Ground-space overlaps and the gap of a spin-2 chain with a deformed double valence bond

On an infinite chain with the spin-2 states |2⟩, |1⟩, |0⟩, |−1⟩, |−2⟩, Ω has amplitudes ⋯A(s₁)A(s₂)⋯, where
A(2) = [[0,0,9], [0,0,0], [0,0,0]]
A(1) = [[0,1,0], [0,0,−1], [0,0,0]]
A(0) = [[1,0,0], [0,−3,0], [0,0,1]]
A(−1) = [[0,0,0], [−1,0,0], [0,1,0]]
A(−2) = [[0,0,0], [0,0,0], [1,0,0]]
In H = Σhᵢ, each h projects 2 adjacent sites on the kernel of their density matrix in Ω. Bound the bulk gap Δ.

All bounds are rounded outwards (lower ones down, upper ones up). Percentages come from the printed bounds.

The entries of A(s₁)A(s₂) give the 2-site states that occur in Ω:
(1,1): 9|2,−2⟩ − |1,−1⟩ + |0,0⟩
(1,2): 9|2,−1⟩ − 3|1,0⟩ + |0,1⟩
(1,3): 9|2,0⟩ − |1,1⟩ + 9|0,2⟩
(2,1): −|1,−2⟩ + 3|0,−1⟩ − |−1,0⟩
(2,2): −|1,−1⟩ + 9|0,0⟩ − |−1,1⟩
(2,3): −|1,0⟩ + 3|0,1⟩ − 9|−1,2⟩
(3,1): |0,−2⟩ − |−1,−1⟩ + |−2,0⟩
(3,2): |0,−1⟩ − 3|−1,0⟩ + |−2,1⟩
(3,3): |0,0⟩ − |−1,1⟩ + 9|−2,2⟩
They span 9 of 25 dimensions. Products of length 2 span all 3×3 matrices and 3 sites have exactly 9 zero-energy states. So on any longer stretch those differ only by their end indices, and Ω is the infinite chain's only one.

Lower bounds. Let εₘ be the least nonzero level of m consecutive terms with open ends. Terms more than 1 apart commute, so their products are ≥ 0, and ‖h‖ ≤ 1. Squaring the block and adding its translates, as Knabe did, then gives Δ ≥ (mεₘ − 1)/(m − 1), which no length below makes positive. A semidefinite program also looks for a γ for which H² − γH splits into positive m-term pieces and positive distant products, so Δ ≥ γ.
m | largest matrix | εₘ ≥ | unknowns in the program | γ | seconds
2 | 19 | 0.00712 | 21 | fails (≈ −0.87) | 0.07
3 | 85 | 0.0113 | 768 | fails (≈ −0.057) | 1
4 | 381 | 0.0139 | – | not run | 0.6

The transfer map E(X) = ΣA(s)XA(s)ᵀ is [[1,1,81], [1,9,1], [1,1,1]] on X₁₁,X₂₂,X₃₃, [[−3,−1], [−1,−3]] on X₁₂,X₂₃ (likewise transposed) and 1 on X₁₃ (likewise transposed). From (x + 4)²(x + 2)²(x − 1)²(x³ − 11x² − 64x + 640) = 0 its top eigenvalue is λ = 11.84, with left eigenvector L = diag(1, 3.083, 7.757) and right R = diag(1, 0.3975, 0.1289). The next in modulus is −7.78, so the correlation length is 2.38.

Inner products of n-site ground states are entries of Eⁿ, here block by block:
E²: [[83,91,163], [11,83,91], [3,11,83]]; [[10,6], [6,10]]; 1
E³: [[337,1065,6977], [185,849,1065], [97,185,337]]; [[−36,−28], [−28,−36]]; 1
They fix δ = ‖G_XY G_YZ − G_XYZ‖, where G projects on the zero-energy states of adjacent stretches X, Y, Z. Following Fannes, Nachtergaele and Werner, cover the chain by blocks XY of m terms, s = |X| = |Z| sites apart. Each is at least εₘ(1 − G), and those projectors add up to an operator with gap at least 1 − 2δ. Averaging over the s placements gives Δ ≥ (s/m)εₘ(1 − 2δ):
2+1+2 sites: δ ≤ 0.845, no bound
2+2+2 sites: δ ≤ 0.404, Δ ≥ (2/3)·0.0113·0.192 ≥ 0.00144
3+2+3 sites: δ ≤ 0.433, Δ ≥ (3/4)·0.0139·0.134 ≥ 0.00139
Nachtergaele's martingale method instead sorts an excitation by the leftmost site Z at which it leaves the ground space. If YZ has n sites and m terms, X is infinite and δ√n < 1, then Δ ≥ εₘ(1 − δ√n)²/m:
∞+2+1 sites: δ ≤ 0.408, δ√3 ≤ 0.707, Δ ≥ 0.00712·0.293²/2 ≥ 0.000305
∞+3+1 sites: δ ≤ 0.326, δ√4 ≤ 0.652, Δ ≥ 0.0113·0.348²/3 ≥ 0.000456
∞+4+1 sites: δ ≤ 0.166, δ√5 ≤ 0.372, Δ ≥ 0.0139·0.628²/4 ≥ 0.00137

One site has density matrix [[0.2734,0,0,0,0], [0,0.0208,0,0,0], [0,0,0.3412,0,0], [0,0,0,0.1615,0], [0,0,0,0,0.2031]]. A single mode Σₓe^(ikx)(Oₓ − ⟨O⟩)Ω is orthogonal to Ω, so Δ is at most its energy f/S, where f and S are the Fourier sums over all x of ⟨O₀†HOₓ⟩ and of the connected Cₓ = ⟨O₀†Oₓ⟩. Cₓ and S come from unrounded values. The 9 best distinct bounds from Sᶻ and the |s⟩⟨t|, with k the best multiple of π/2 or π/3 for each O:
O | ⟨O⟩ | C₀, C₁, C₂ | f | k | S | Δ ≤
Sᶻ | 0 | 2.09, −1.74, 1.15 | 0.2386 − 0.2386 cos k | π | 12.24 | 0.0390
|2⟩⟨2| | 0.273 | 0.199, −0.0748, 0.0832 | 0.0418 − 0.0230 cos k | π | 0.761 | 0.0852
|2⟩⟨1| | 0 | 0.0208, 0, 0.00195 | 0.0106 + 0.00492 cos k | π | 0.0279 | 0.204
|0⟩⟨1| | 0 | 0.0208, −0.00527, 0.00342 | 0.0113 + 0.000164 cos k | π | 0.0427 | 0.261
|0⟩⟨0| | 0.341 | 0.225, 0.108, 0.0659 | 0.0902 − 0.0301 cos k | 0 | 0.753 | 0.0799
|0⟩⟨−1| | 0 | 0.161, −0.0409, 0.0139 | 0.0881 + 0.000784 cos k | π | 0.285 | 0.307
|−1⟩⟨−1| | 0.161 | 0.135, −0.00892, 0.00666 | 0.0652 + 0.0170 cos k | π | 0.190 | 0.254
|−1⟩⟨−2| | 0 | 0.203, 0, 0.00145 | 0.05576 + 0.002422 cos k | π | 0.2084 | 0.256
|−2⟩⟨−2| | 0.203 | 0.162, −0.0413, 0.0761 | 0.03822 − 0.01144 cos k | π | 0.5829 | 0.0852
Optimizing a plane wave of one tensor that replaces the A's on 1, 2, 3 sites (36, 180, 900 parameters, 8 s) gives Δ ≤ 0.0376, 0.0296, 0.0265 at k = π.

So 0.00144 ≤ Δ ≤ 0.0265, a width of 95% of the upper bound. Overlapping blocks reach 5.4% of the upper bound, and the martingale method 5.2%.